Ground-state conditions on ⟨ZZ⟩ for the transverse-field Ising antiferromagnet on the J₁–J₂ square lattice, J = (1, 0.2), h = 3

Spins 1/2 with Pauli matrices X, Y, Z sit on the infinite J₁–J₂ square lattice. Its 2D cell has one site (A), and A(1,0) is A shifted by (1,0) cells. Each cell's four bonds form two symmetry classes:
class 1, J₁ = 1: A–A(1,0), A–A(0,1) (first neighbours, making a connected net)
class 2, J₂ = 0.2: A–A(1,1), A–A(1,−1) (second neighbours, making separate nets)
H = Σ J ZᵢZⱼ − h Σ Xᵢ counts each bond once, with h = 3. Bound z₂, the mean of ⟨ZZ⟩ over the class-2 bonds, from both sides, for every periodic state that has the least energy per site, e.

Bounds and ranges are rounded outwards (lower ends down, upper ends up). Widths and percentages come from the printed numbers.

Let z₁, z₂ be the means of ⟨ZZ⟩ over each class and x that of ⟨X⟩ over the sites. Then e = 2z₁ + 0.4 z₂ − 3x. A ground state is stationary, ⟨[H, O]⟩ = 0 for any local O. It is also stable, ⟨P†[H, P]⟩ ≥ 0, as no local operator P can lower its energy (Bratteli–Kishimoto–Robinson). Both conditions are linear in the state, so they survive averaging over symmetries.

Call A site 0 and its neighbours A(1,0), A(−1,0), A(0,1), A(0,−1), A(1,1), A(1,−1), A(−1,1), A(−1,−1) sites 1 to 8. Then
  [H, Z₀]/2i = 3Y₀
  [H, Y₀]/2i = −3Z₀ − X₀Z₁ − X₀Z₂ − X₀Z₃ − X₀Z₄ − 0.2 X₀Z₅ − 0.2 X₀Z₆ − 0.2 X₀Z₇ − 0.2 X₀Z₈
For P = aZ₀ + ibY₀, stability reads a²(3x) + 2ab(3) + b²(3x − 4z₁ − 0.8 z₂) ≥ 0 for all real a and b. So x > 0 and, since |⟨ZZ⟩| ≤ 1, the determinant gives 3x² + 4.8 x ≥ 3. That alone proves x ≥ 0.480.
Stationarity of Y₀Z₁, with equivalent strings merged, is
  −x + 3⟨Y₀Y₁⟩ − 3z₁ − ⟨X₀Z₁Z₂⟩ − 2⟨X₀Z₁Z₃⟩ − 0.4 ⟨X₀Z₁Z₅⟩ − 0.4 ⟨X₀Z₁Z₇⟩ = 0.

Any state bounds e from above. These repeat a unit along the given cell vectors, perhaps with commuting or disjoint gates on top, so that interval arithmetic can evaluate them on the infinite lattice.
optimized unit | repeated by | e ≤
two unentangled spins | (1,1) (1,−1) | −3.0062
two spins with 8 commuting gates exp(−iθSᶻSᶻ), one a bond, in local axes | (1,1) (1,−1) | −3.1494
one 16-site cluster | (4,0) (1,4) | −3.1194
one 16-site cluster joined by three 4-site gates | (4,0) (0,4) | −3.1548

The matrix ⟨P†Q⟩ over any list of operators is positive semidefinite in every state. A ground state averaged over symmetries keeps its energy, so entries can be equated under translations and 8 point operations, and many vanish or coincide by spin symmetries and time reversal. Optimizing over the remaining entries, or moments, is a semidefinite program, whose dual certificate is verified in interval arithmetic. The list is centred on A, with 1 included, and reach is the sum of an operator's sites' distances from the centre, in bonds. This positivity uses X, Y, Z to reach 2 (75); H's own bond strings to reach 2 (20); other Pauli strings on bonds to reach 1 (64); products of spins two steps apart to reach 2 (288). Stability uses X, Y, Z to reach 2 (75); bond strings to reach 1 (72). The equations come from those short products O of two listed operators whose commutator needs no new moment. Each row minimizes and maximizes z₂, and also e where no trial energy is assumed.
row | constraints | moments | equations | z₂ | width, of the possible 2 | e | seconds for z₂
1 | positivity, and e at most the unentangled state's | 1070 | 0 | −0.167 to 0.456 | 31% | ≥ −3.1591 | 4
2 | positivity, and e at most the best trial state's | 1070 | 0 | 0.014 to 0.103 | 4.5% | ≥ −3.1591 | 5
3 | positivity and stationarity, with no trial state | 1070 | 23 | −0.600 to 0.701 | 65% | −3.1590 to 3.3756 | 3
4 | row 3, and stability for P on one site | 1070 | 23 | −0.027 to 0.244 | 14% | −3.1590 to −3.0092 | 4
5 | row 3, and stability for sums of one-site operators | 1122 | 32 | 0.034 to 0.096 | 3.1% | −3.1583 to −3.1264 | 6
6 | row 5, with bond strings in those sums | 1488 | 95 | 0.042 to 0.062 | 1.0% | −3.1582 to −3.1550 | 9
7 | row 6 without stationarity | 1488 | 0 | 0.036 to 0.076 | 2.0% | −3.1590 to −3.1544 | 10
8 | row 6, and e at most the best trial state's | 1488 | 95 | 0.042 to 0.062 | 1.0% | ≥ −3.1582 | 9
9 | row 8 with longer lists | 3594 | 195 | 0.045 to 0.054 | 0.45% | ≥ −3.1575 | 61

Row 9 takes X, Y, Z to reach 4 (243); H's own bond strings to reach 4 (72); other Pauli strings on bonds to reach 2 (160) for positivity and X, Y, Z to reach 3 (147) for stability. The trial energy alone (row 2) leaves a window of 0.089, stability and stationarity alone (row 6) leave 0.02, and together (row 8) they leave 0.02.

The rows' certificates aren't printed. Row 9 gives the best lower bound on e, and row 6 the best upper one. So −3.1575 ≤ e ≤ −3.1550, which is 0.1488 to 0.1513 below the unentangled state's −3.0062. Diagonalizing 16 sites with periods (4,0) (0,4) gives an uncertified −3.1619, which the lower bound rules out for the infinite lattice.
The result is 0.045 ≤ z₂ ≤ 0.054, from row 9. The unentangled state has 0.121, which is ruled out, and the best trial state has 0.038, which is ruled out. Row 8 also bounds other symmetry-averaged means:
mean | proved range
z₁ | −0.178 to −0.163
x | 0.941 to 0.950
ZZ on A–A(2,0) (2 steps apart) | 0.033 to 0.062
ZZ on A–A(2,1) (2 steps apart) | −0.037 to −0.008
ZZ on A–A(3,0) (3 steps apart) | −0.051 to 0.014
ZZ on A–A(3,1) (3 steps apart) | −0.014 to 0.039

At other fields, row 6 needs no trial state to give:
h | z₂ | e | width of e's range, relative to its lower end
1 | −0.007 to 0.895 | −1.7593 to −1.2965 | 26%
2 | 0.105 to 0.490 | −2.2790 to −2.2163 | 2.8%
4 | 0.017 to 0.020 | −4.1190 to −4.1183 | 0.017%
5 | 0.007 to 0.008 | −5.0961 to −5.0958 | 0.0059%
7 | −0.001 to 0.000 | −7.0698 to −7.0696 | 0.0028%